Rydberg blockade on a 36-site patch of the maple-leaf lattice, at detuning Δ = 1

36 atoms sit on a triangular grid of spacing 1 (dots are empty):
 .   .   .   1   2   .   .
   .   .   .   3   4   5   6
 .   7   8   9  10  11  12
   .  13  14  15   .  16   .
17  18   .  19  20  21  22
  23  24  25  26  27  28   .
29  30  31  32   .  33  34
   .   .   .   .  35  36   .
A radius of 1.3 blockades 72 pairs. No such pair may be doubly excited. In units of half the Rabi frequency, H = −Σ σˣᵢ − Δk on the allowed configurations, where k counts excited atoms and Δ = 1. Bound the lowest energy E₀.

Bounds, including those on Hψ/ψ, ⟨k⟩ and the cliques' levels, are rounded outwards (lower ones down, upper ones up). Widths come from the printed bounds.

Keeping the blockade only inside the cliques {1,2,3}, {4,10,11}, {5,6,12}, {7,8,13}, {9,14,15}, {16,22}, {17,18}, {19,20,26}, {21,27,28}, {23,29,30}, {24,25,31}, {32}, {33,34,36}, {35} enlarges the space, which can only lower the energy. Each clique is then a superatom whose drive grows as √size, with lowest level −(1 + √(1 + 4×3))/2 > −2.303, −(1 + √(1 + 4×2))/2 = −2 and −(1 + √(1 + 4×1))/2 > −1.619, so E₀ ≥ −10×2.303 − 2×2 − 2×1.619 = −30.268. Keeping it inside the larger parts {1…18} and {19…36}, with 1941 and 1528 states, certified diagonalization gives E₀ ≥ −13.123 − 13.255 = −26.378.

Off-diagonal elements are ≤ 0, so E₀ ≥ min Hψ/ψ for any ψ > 0 (Barta). The N(k) configurations with k excitations leave at most F(k) atoms free to be excited. Take ψ = 0.83ᵏ. Then Hψ/ψ (last column) is lowest for an excited set that leaves the most free:
k | N | F | −k/0.83 − k − 0.83F ≥
0 | 1 | 36 | −29.88
1 | 36 | 33 | −29.6
2 | 558 | 31 | −30.14
3 | 4896 | 28 | −29.86
4 | 26,913 | 26 | −30.4
5 | 96,975 | 23 | −30.12
6 | 233,207 | 21 | −30.66
7 | 374,633 | 18 | −30.38
8 | 397,307 | 16 | −30.92
9 | 272,005 | 13 | −30.64
10 | 116,414 | 10 | −30.35
11 | 29,785 | 7 | −30.07
12 | 4260 | 5 | −30.61
13 | 308 | 2 | −30.33
14 | 10 | 0 | −30.87
So this ψ gives E₀ ≥ −30.92. From above, ψ = 0.8ᵏ weights the rows by N×0.64ᵏ ≈ 1, 23.0, 229, 1283, 4515, 10,413, 16,026, 16,477, 11,183, 4900, 1342, 220, 20.1, 0.931, 0.0193. The unrounded weights give ⟨k⟩ ≥ 6.5374, so E₀ ≤ −(1 + 2/0.8)⟨k⟩ ≤ −22.88.

Now let ψ be any function of k. Barta gives E₀ ≥ −30.52 if every ratio r(k) = ψ(k+1)/ψ(k) has F(k)r(k) ≤ 30.52 − k − k/r(k−1). Rounding each down:
  r(0) = 30.52/36 → 0.8477
  r(1) = (30.52 − 1 − 1/0.8477)/33 → 0.8587
  r(2) = (30.52 − 2 − 2/0.8587)/31 → 0.8448
  r(3) = (30.52 − 3 − 3/0.8448)/28 → 0.856
  r(4) = (30.52 − 4 − 4/0.856)/26 → 0.8402
  r(5) = (30.52 − 5 − 5/0.8402)/23 → 0.8508
  r(6) = (30.52 − 6 − 6/0.8508)/21 → 0.8318
  r(7) = (30.52 − 7 − 7/0.8318)/18 → 0.8391
  r(8) = (30.52 − 8 − 8/0.8391)/16 → 0.8116
  r(9) = (30.52 − 9 − 9/0.8116)/13 → 0.8023
  r(10) = (30.52 − 10 − 10/0.8023)/10 → 0.8055
  r(11) = (30.52 − 11 − 11/0.8055)/7 → 0.8376
  r(12) = (30.52 − 12 − 12/0.8376)/5 → 0.8386
  r(13) = (30.52 − 13 − 13/0.8386)/2 → 1.0089
and finally 30.52 − 14 − 14/1.0089 ≈ 2.6 ≥ 0. This is a tridiagonal eigenproblem with squared off-diagonals (k+1)F(k) = 36, 66, 93, 112, 130, 138, 147, 144, 144, 130, 110, 84, 65, 28. Rayleigh's upper bound replaces F(k) by its mean (k+1)N(k+1)/N(k), giving 36, 62.0, 79.0, 88.0, 90.1, 86.6, 78.7, 67.9, 55.5, 42.8, 31.0, 20.6, 12.2, 6.36.

Barta's and Rayleigh's bounds, each optimized separately, with parameters counted after symmetry and widths relative to the 8.95 that driving provably gains below −14:
  ψ(k), from the two tridiagonal eigenvalues (14 parameters): [−30.52, −22.95], 85%
The larger parts do better from below, and narrow that to [−26.378, −22.95], 38%.

Elsewhere ψ(k) gives [−7.86, −7.24] at Δ = −4, [−22.56, −17.32] at Δ = 0, [−40.18, −31.59] at Δ = 2 and [−281.42, −280.31] at Δ = 20. For large Δ the ends approach −14Δ − 28/Δ and −14Δ − 6.36/Δ.